Delsarte–Yudin bounds for 36 particles on the sphere S⁶ with the attractive–repulsive power law r⁴ − 8r

N = 36 classical particles lie on the unit sphere in ℝ⁷, and r is the chord between two. The energy E sums r⁴ − 8r over all 630 pairs, and E₀ is its minimum. Particles may coincide.

Bounds are rounded outwards (lower ones down, upper ones up). Gaps and the slack on the trial come from the printed bounds, and shares of the slack are rounded so that they add up.

Write r⁴ − 8r as f(t), with t = x·y = 1 − r²/2. The zonal polynomials of S⁶ are P₁ = t, P₂ = (7t² − 1)/6, P₃ = (3t³ − t)/2, P₄ = (33t⁴ − 18t² + 1)/16, P₅ = (143t⁵ − 110t³ + 15t)/48, … By the addition theorem, each structure factor S_k = 1 + (1/18) Σ_pairs P_k(t) is a sum of squares. For h = Σ c_k P_k,
E = 648 c₀ − 18 h(1) + Σ_pairs (f − h) + 18 Σ_(k≥1) c_k S_k,
so E₀ ≥ 648 c₀ − 18 h(1) if h ≤ f and c₁, c₂, … ≥ 0. Numerically f = −6.51 − 2.03 P₁ + 4.96 P₂ + 0.772 P₃ + 0.480 P₄ + 0.333 P₅ + 0.246 P₆ + … The negative P₁ term rules out h = f.

Linear programs find h, and interval arithmetic proves h ≤ f. The dual optimum (uncertified) gives a particle w partners at each contact point t, and its first negative S_k shows the least degree worth trying next.
degree | t (w) with w ≥ 0.01 | f(t) | lower bound | next S_k ≤ −0.002 (k ≤ 14) | seconds
1 | 0.206 (35) | −7.56 | −4763 | S₂ = −3.1 | 0.01
2 | 0.344 (35) | −7.442 | −4689 | S₃ = −2.9 | 0.03
3 | 0.184 (29.4), 0.749 (5.6) | −7.557, −5.416 | −4544.8 | S₇ = −0.087 | 0.04
7 | 0.168 (28.3), 0.706 (6.7) | −7.551, −5.789 | −4544.1 | – | 0.05

The best of 300 descents has, numerically, 2 kinds of site (20 + 16). Its pairs lie at t = −0.402 (×10), −0.124 (×40), 0.023 (×10), 0.037 (×160), 0.087 (×80), 0.438 (×80), 0.512 (×80), 0.560 (×160), 0.575 (×10), where f = −5.537, −6.942, −7.365, −7.392, −7.476, −7.218, −6.952, −6.729, −6.653 (at the unrounded t). Its S_k start 11, 1.2, 0.029, 0.31, 0.31, 0.71. Its verified energy gives −4544.1 ≤ E₀ ≤ −4464.1. Random positions average −4101.8, so the correlation energy (the amount that the upper bound saves) is 362.3. Relative to the correlation energy, the gap is 83% at degree 1, 62% at 2, 22% at 3 and 22% at 7.

A short certificate is exactly
h = −7.077 + 1.82 P₂ + 3.01 P₃,
with h ≤ f proved on 16 subintervals. It has h(1) = −2.247 against f(1) = 0, so E₀ ≥ −4545.5. Its slack on the trial is 81.4. From unrounded values, the S_k supply 49.8% of that, including S₂ (47.8%). The table shares out the rest, assigning the trial's pairs to the nearest local minimum of f − h.
t | P₂, P₃ | f | h | pairs | share of slack
0.184 | −0.127, −0.083 | −7.557 | −7.557 | 380 | 39.4%
0.748 | 0.486, 0.254 | −5.425 | −5.428 | 250 | 10.8%

The same h gives E₀ ≥ −3.5385N² + 1.1235N for every N.
N | lower | upper
34 | −4052.4 | −3979.2
35 | −4295.4 | −4218.1
36 | −4545.5 | −4464.1
37 | −4802.7 | −4716.8
38 | −5067.0 | −4976.6